A sum of squares for a cluster–Ising model on an infinite two-leg ladder

Each site has a spin ½ with Pauli matrices X, Y, Z, and a string is a product of these. H is the sum of h over all shifts of the site numbers by multiples of 2. Enclose the ground-state energy per cell, e₀, for
  (a) h = −3Z₁X₃Z₄Z₅ − 3Z₂Z₃X₄Z₆ − 4Z₁Z₂ − Z₁Z₃ − 4Z₂Z₄
  (b) h = −Z₁X₃Z₄Z₅ − Z₂Z₃X₄Z₆ − Y₁Y₂ − Y₁Y₃ − Y₂Y₄
  (c) h = −2Z₁X₃Z₄Z₅ − 4Z₂Z₃X₄Z₆ + 2X₁X₂ + X₁X₃ + X₂X₄

Bounds are rounded outwards (lower ones down, upper ones up). Unless stated otherwise, percentages come from the rounded numbers as printed.

(a) Giving each term its own lowest eigenvalue, e₀ ≥ −15. The aim is to write the energy as a constant plus squares A†A, whose means cannot be negative. H is unchanged by shifts. Average the ground state over them, and write ≃ between operators that then have equal means. In A†A, two strings with real coefficients leave a cross term only if they commute, and a relative factor i reverses that. Take
  A₁ = 6 − 4Z₂Z₃X₄Z₆ − 5Z₂Z₄ + iZ₁Y₂Z₄ − iZ₂Z₃Y₄ − iZ₂Y₄Z₆
    A₁†A₁ = 80 − 48Z₂Z₃X₄Z₆ − 60Z₂Z₄ − 8Z₄Z₆ − 8Z₃Z₄ − 10Z₁X₂ + 10Z₃X₄ + 10X₄Z₆ − 2Z₁X₂Z₃X₄ − 2Z₁X₂X₄Z₆ + 2Z₃Z₆ ≃ 80 − 48Z₂Z₃X₄Z₆ − 68Z₂Z₄ − 8Z₁Z₂ + 10X₂Z₄ − 2Z₁X₂Z₃X₄ − 2Z₁X₂X₄Z₆ + 2Z₁Z₄
  A₂ = 12 − 6Z₁X₃Z₄Z₅ − 7Z₃Z₄ − 2Z₃Z₅ + 2iZ₃Y₄Z₆ + iZ₄Z₅Y₆ − Z₂Z₃
    A₂†A₂ = 239 − 144Z₁X₃Z₄Z₅ − 168Z₃Z₄ − 48Z₃Z₅ − 24Z₂Z₃ + 28Z₄Z₅ − 28X₄Z₆ + 14Z₂Z₄ + 4Z₂Z₅ + 4Z₃X₄Z₅X₆ ≃ 239 − 144Z₁X₃Z₄Z₅ − 168Z₁Z₂ − 48Z₁Z₃ + 4Z₂Z₃ − 28X₂Z₄ + 14Z₂Z₄ + 4Z₂Z₅ + 4Z₁X₂Z₃X₄
Let W = 3A₁†A₁ + A₂†A₂, and compare it with the energy term by term:
operator | coefficient in W | in 48h
Z₁X₃Z₄Z₅ | −144 | −144
Z₂Z₃X₄Z₆ | 3·(−48) = −144 | −144
Z₁Z₂ | 3·(−8) − 168 = −192 | −192
Z₁Z₃ | −48 | −48
Z₂Z₄ | 3·(−68) + 14 = −190 | −192
X₂Z₄ | 3·10 − 28 = 2 | 0
Z₁X₂Z₃X₄ | 3·(−2) + 4 = −2 | 0
Z₁X₂X₄Z₆ | 3·(−2) = −6 | 0
Z₁Z₄ | 3·2 = 6 | 0
Z₂Z₃ | 4 | 0
Z₂Z₅ | 4 | 0
1 | 3·80 + 239 = 479 | 0
So 48h ≃ W − 479 − 2Z₂Z₄ − 2X₂Z₄ + 2Z₁X₂Z₃X₄ + 6Z₁X₂X₄Z₆ − 6Z₁Z₄ − 4Z₂Z₃ − 4Z₂Z₅. As ⟨W⟩ ≥ 0 and no string's mean exceeds 1 in size, e₀ ≥ (−479 − 2 − 2 − 2 − 6 − 6 − 4 − 4)/48 = −505/48 ≥ −10.5209.

For an upper bound, take the state (unnormalized, with Z = 1 on ↑), repeated every two sites:
  7|↑↑⟩ + |↑↓⟩ + |↓↑⟩ on sites 1 and 2, with ⟨Z₁⟩ = ⟨Z₂⟩ = 49/51, ⟨X₁Z₂⟩ = ⟨Z₁X₂⟩ = 14/51, ⟨Z₁Z₂⟩ = 47/51
A term's mean is the product of its parts' means in the blocks. This gives ⟨h⟩ = −3·(49/51)·(14/51)·(49/51) − 3·(49/51)·(14/51)·(49/51) − 4·(47/51) − (49/51)·(49/51) − 4·(49/51)·(49/51) ≤ −9.8222.

Hence −10.5209 ≤ e₀ ≤ −9.8222, a gap of 7.1% of the trial energy's depth below the spectrum's mean (at 0). A ring of 12 sites gives −10.125 (uncertified). Of the unrounded lower bound's slack in that ring, in shares rounded to add up, the squares in turn hold 17%, 21%, and the leftover terms 62%.

(b) Term by term, e₀ ≥ −5. Average as before. Take
  A₁ = 6 − 3Z₁X₃Z₄Z₅ − 2Y₁Y₂ − 3Y₂Y₄ − Y₂Y₃
    A₁² = 59 − 36Z₁X₃Z₄Z₅ − 24Y₁Y₂ − 36Y₂Y₄ − 12Y₂Y₃ + 12Y₁Y₄ + 4Y₁Y₃ + 6Y₃Y₄ ≃ 59 − 36Z₁X₃Z₄Z₅ − 18Y₁Y₂ − 36Y₂Y₄ − 12Y₂Y₃ + 12Y₁Y₄ + 4Y₁Y₃
  A₂ = 6 − 3Z₂Z₃X₄Z₆ − 2Y₁Y₂ − 3Y₁Y₃ − Y₁Y₄
    A₂² = 59 − 36Z₂Z₃X₄Z₆ − 24Y₁Y₂ − 36Y₁Y₃ − 12Y₁Y₄ + 12Y₂Y₃ + 4Y₂Y₄ + 6Y₃Y₄ ≃ 59 − 36Z₂Z₃X₄Z₆ − 18Y₁Y₂ − 36Y₁Y₃ − 12Y₁Y₄ + 12Y₂Y₃ + 4Y₂Y₄
Let W = A₁² + A₂²:
operator | in W | in 36h
Z₁X₃Z₄Z₅ | −36 | −36
Z₂Z₃X₄Z₆ | −36 | −36
Y₁Y₂ | −18 − 18 = −36 | −36
Y₁Y₃ | 4 − 36 = −32 | −36
Y₂Y₄ | −36 + 4 = −32 | −36
Y₂Y₃ | −12 + 12 = 0 | 0
Y₁Y₄ | 12 − 12 = 0 | 0
1 | 59 + 59 = 118 | 0
So 36h ≃ W − 118 − 4Y₁Y₃ − 4Y₂Y₄. Thus e₀ ≥ (−118 − 4 − 4)/36 = −7/2 = −3.5.

For an upper bound, take the uniform mixture with Y₁Y₂ = Y₁Y₃ = 1, repeated every two sites. Only products of the fixed strings have nonzero means, so ⟨Z₁X₃Z₄Z₅⟩ = ⟨Z₂Z₃X₄Z₆⟩ = 0, ⟨Y₂Y₄⟩ = 1. This gives ⟨h⟩ = −1 − 1 − 1 = −3.

Hence −3.5 ≤ e₀ ≤ −3, a gap of 17% of the trial energy's depth below the spectrum's mean (at 0). A ring of 12 sites gives −3.173. The squares hold 48%, 48%, and the leftover terms 4%.

(c) Term by term, e₀ ≥ −10. Average as before. Take
  A₁ = 9 + 2X₂X₄ − 8Z₄Z₅X₆Z₈ + 3X₃X₄ + X₃X₅
    A₁² = 159 + 36X₂X₄ − 144Z₄Z₅X₆Z₈ + 54X₃X₄ + 18X₃X₅ + 12X₂X₃ + 4X₂X₃X₄X₅ + 6X₄X₅ ≃ 159 + 36X₂X₄ − 144Z₂Z₃X₄Z₆ + 54X₁X₂ + 18X₁X₃ + 18X₂X₃ + 4X₂X₃X₄X₅
  A₂ = 5 + X₁X₃ − 4Z₃X₅Z₆Z₇ + X₃X₄ − X₂X₃
    A₂² = 44 + 10X₁X₃ − 40Z₃X₅Z₆Z₇ + 10X₃X₄ − 10X₂X₃ + 2X₁X₄ − 2X₁X₂ − 2X₂X₄ ≃ 44 + 10X₁X₃ − 40Z₁X₃Z₄Z₅ + 8X₁X₂ − 10X₂X₃ + 2X₁X₄ − 2X₂X₄
Let W = 5A₁² + 9A₂²:
operator | in W | in 180h
Z₁X₃Z₄Z₅ | 9·(−40) = −360 | −360
Z₂Z₃X₄Z₆ | 5·(−144) = −720 | −720
X₁X₂ | 5·54 + 9·8 = 342 | 360
X₁X₃ | 5·18 + 9·10 = 180 | 180
X₂X₄ | 5·36 + 9·(−2) = 162 | 180
X₂X₃ | 5·18 + 9·(−10) = 0 | 0
X₂X₃X₄X₅ | 5·4 = 20 | 0
X₁X₄ | 9·2 = 18 | 0
1 | 5·159 + 9·44 = 1191 | 0
So 180h ≃ W − 1191 + 18X₁X₂ + 18X₂X₄ − 20X₂X₃X₄X₅ − 18X₁X₄. Thus e₀ ≥ (−1191 − 18 − 18 − 20 − 18)/180 = −253/36 ≥ −7.0278.

For an upper bound, take the uniform mixture with Z₁X₃Z₄Z₅ = Z₂Z₃X₄Z₆ = 1, repeated every two sites. Then ⟨X₁X₂⟩ = ⟨X₁X₃⟩ = ⟨X₂X₄⟩ = 0. This gives ⟨h⟩ = −2 − 4 = −6.

Hence −7.0278 ≤ e₀ ≤ −6, a gap of 17% of the trial energy's depth below the spectrum's mean (at 0). A ring of 12 sites gives −6.215. The squares hold 37%, 18%, and the leftover terms 45%.